Bose–Hubbard model on the dimerized chain at fixed chemical potential: moment bootstrap

Each site of the infinite dimerized chain (odd and even bonds alternate) holds any number of bosons, n = b†b. A site has 1 odd bond and 1 even bond.
H = −Σ_odd (b_i†b_j + h.c.) − ¼ Σ_even (b_i†b_j + h.c.) + 2 Σ n_i(n_i − 1).
Bound e, the lowest energy per site over all particle numbers.

Bounds and proved ranges are rounded outwards (lower ends down, upper ends up). Gaps come from the rounded bounds.

For a first lower bound, dropping (b_i − b_j)†(b_i − b_j) ≥ 0 from every bond leaves 2n(n − 1) − (5/4)n on each site. For n = 0, 1, 2, … this convex function starts 0, −5/4, 3/2, 33/4, so e ≥ −5/4.

Trial states give the upper bounds −0.4341 from a mean-field product with ⟨n⟩ = 0.64 and |⟨b⟩| = 0.68; −0.5398 from a product of clusters of 4 sites; −0.5406, −0.5495, −0.5504 and −0.5505 from matrix-product states of bond dimension 2, 4, 8 and 12.

The bootstrap works with the moments of a large periodic lattice's ground state, which stays a ground state when averaged over the space group, complex conjugation and the global phase. Let 1 be a neighbour of site 0 across an odd bond and 2 be a neighbour across an even bond, and average over the choices. Then
e = 2⟨b†²b²⟩ − ⟨b₀†b₁⟩ − ¼⟨b₀†b₂⟩.
Minimizing this under constraints that the ground state obeys gives a lower bound. For any operators O, the matrix ⟨O†O′⟩ is positive (positivity), and ⟨[H, O]⟩ = 0 (stationarity). As no O can lower the energy, the matrix G(O, O′) = ½⟨O†[H, O′] + O′†[H, O]⟩ is positive too (stability). For example,
G(b, b) = −4⟨b†²b²⟩ + ⟨b₀†b₁⟩ + ¼⟨b₀†b₂⟩
G(b†, b†) = 8⟨n⟩ + 4⟨b†²b²⟩ − ⟨b₀†b₁⟩ − ¼⟨b₀†b₂⟩
G(n, n) = ⟨b₀†b₁⟩ + ¼⟨b₀†b₂⟩
G(b², b²) = −4⟨b†²b²⟩ − 8⟨b†³b³⟩ + 2⟨b₀†²b₀b₁⟩ + ½⟨b₀†²b₀b₂⟩
G(b†b², b†b²) = −4⟨b†²b²⟩ − 12⟨b†³b³⟩ − 4⟨b†⁴b⁴⟩ + 2⟨b₀†²b₀b₁⟩ + ½⟨b₀†²b₀b₂⟩ + ⟨b₀†³b₀²b₁⟩ + ¼⟨b₀†³b₀²b₂⟩
G(b†², b†²) = 8 + 64⟨n⟩ + 52⟨b†²b²⟩ + 8⟨b†³b³⟩ − 4⟨b₀†b₁⟩ − ⟨b₀†b₂⟩ − 2⟨b₀†²b₀b₁⟩ − ½⟨b₀†²b₀b₂⟩
G(b, b†b²) = −4⟨b†²b²⟩ − 4⟨b†³b³⟩ + ⟨b₀†²b₀b₁⟩ + ¼⟨b₀†²b₀b₂⟩

The first rung is positivity for the operators 1, b₀², b₀³, and b, b† and n on site 0 and its 2 neighbours. Later rungs add stationarity and stability, which grow with the moments in use, and these groups of operators with their adjoints (not counting any that the first rung has):
hops (16 operators): b_i†b_j, n_j on bonds with an end within two steps
far (24 operators): b within seven steps
two-step (6 operators): b_i†b_k for two-step paths that contain site 0
cubics (70 operators): b_i, n_i b_i, n_i b_j, b_i†b_j² on the hops' bonds
pairs (25 operators): b_i², b_i b_j there
quartics (37 operators): b_i†²b_i², b_i†²b_i b_j, n_i n_j there
integers: ⟨O†(n₀ − m)(n₀ − m − 1)O′⟩ is positive, for m = 0…3 and O of degree 2 or less
Each dual certificate is checked in interval arithmetic. Its residual is controlled by a priori bounds ⟨b†ᵏbᵏ⟩ ≤ 1.4, 0.42, 0.27, 0.17, … for k = 1, 2, …, which follow from G(bᵏ, bᵏ) ≥ 0.

Each row keeps the earlier constraints. Where there was a choice, the first column shows the gap that each candidate would leave, and the best was taken. Gaps to −0.5505 are relative to the size of the best trial state's hopping energy, which is 0.680.
gap if added | added | moments | largest matrix | e ≥ | gap | seconds (other candidates excluded)
– | first rung | 9 | 4 | −1.2501 | 103% | 0.02
– | stationarity and stability | 15 | 4 | −1.2501 | 103% | 0.02
hops 27%, far 103%, two-step 81%, cubics 8.2%, pairs 103%, quartics 103%, integers 103%* | cubics | 211 | 38 | −0.6061 | 8.2% | 0.1
hops 7.2%, far 7.9%, two-step 8.1%, pairs 5.4%, quartics 6.1%, integers 4.3% | integers | 1029 | 38 | −0.5795 | 4.3% | 2
hops 4.0%, far 4.2%, two-step 4.3%, pairs 4.1%, quartics 4.1% | hops | 1208 | 38 | −0.5780 | 4.0% | 6
far 4.0%, two-step 3.9%, pairs 4.0%, quartics 2.6% | quartics | 1352 | 57 | −0.5682 | 2.6% | 3
far 2.6%, two-step 2.3%, pairs 2.5% | two-step | 1485 | 63 | −0.5661 | 2.3% | 5
far 2.3%, pairs 2.1% | pairs | 1619 | 63 | −0.5651 | 2.1% | 8
– | far | 1823 | 63 | −0.5651 | 2.1% | 9
The last rung has 200 stationarity equations. Its gap is 15% without stability, 3.8% without quartics, 3.5% without hops, 2.5% without integers, 2.5% without two-step, 2.3% without cubics, 2.3% without stationarity, 2.3% without pairs and still 2.1% without far. An asterisk means that the solver stalled short of the optimum, and the entry is the best that was certified with those constraints or some of them.

Some optimal moments of the first and last rungs follow. They are uncertified, and quantities at an optimum use their unrounded values. Extremizing a moment on the last rung, with the energy held below the best trial state's, proves a range for it. A dash marks a first-rung moment that isn't in e, or a range that wasn't calculated.
moment | first rung | last rung | proved range
⟨n⟩ | 1.00 | 0.69 | 0.57 to 0.82
⟨b†²b²⟩ | 0.000 | 0.069 | 0.029 to 0.108
⟨b₀†b₁⟩ | 1.00 | 0.59 | 0.53 to 0.65
⟨b₀†b₂⟩ | 1.000 | 0.441 | –
⟨n₀n₁⟩ | – | 0.332 | –
⟨b†³b³⟩ | – | 0.001 | –
At the last optimum, G(b, b†b²)² ≤ G(b, b) G(b†b², b†b²) reads 0.0947² ≤ 0.427 × 0.0861. The density is strictly between 0 and 1, which excludes a Mott insulator of integer filling. Maximizing e under the same constraints, with no trial state, gives e ≤ −0.4382. In all, −0.5651 ≤ e ≤ −0.5505. Fitted to the last rung's moments, the operator A ≈ b₀ + 1.84n₀b₀ − 0.95 Σ_odd b_j − 0.23 Σ_even b_j − 0.14n₀ Σ_odd b_j + 0.02n₀ Σ_even b_j − 0.79 Σ_odd n_j b_j − 0.16 Σ_even n_j b_j has ⟨A†A⟩ = 0.0033 before rounding, against 0.69 for its first term alone, so its square is a nearly tight constraint.

With stationarity, stability, cubics, integers and hops added, at other chemical potentials:
coefficient of Σ n | e ≥ | trial state's e | ⟨n⟩
1 | −0.0569 | −0.0479 | 0.21 to 0.42
−1 | −1.473 | −1.452 | 0.93 to 1.05
−2 | −2.510 | −2.457 | 0.99 to 1.30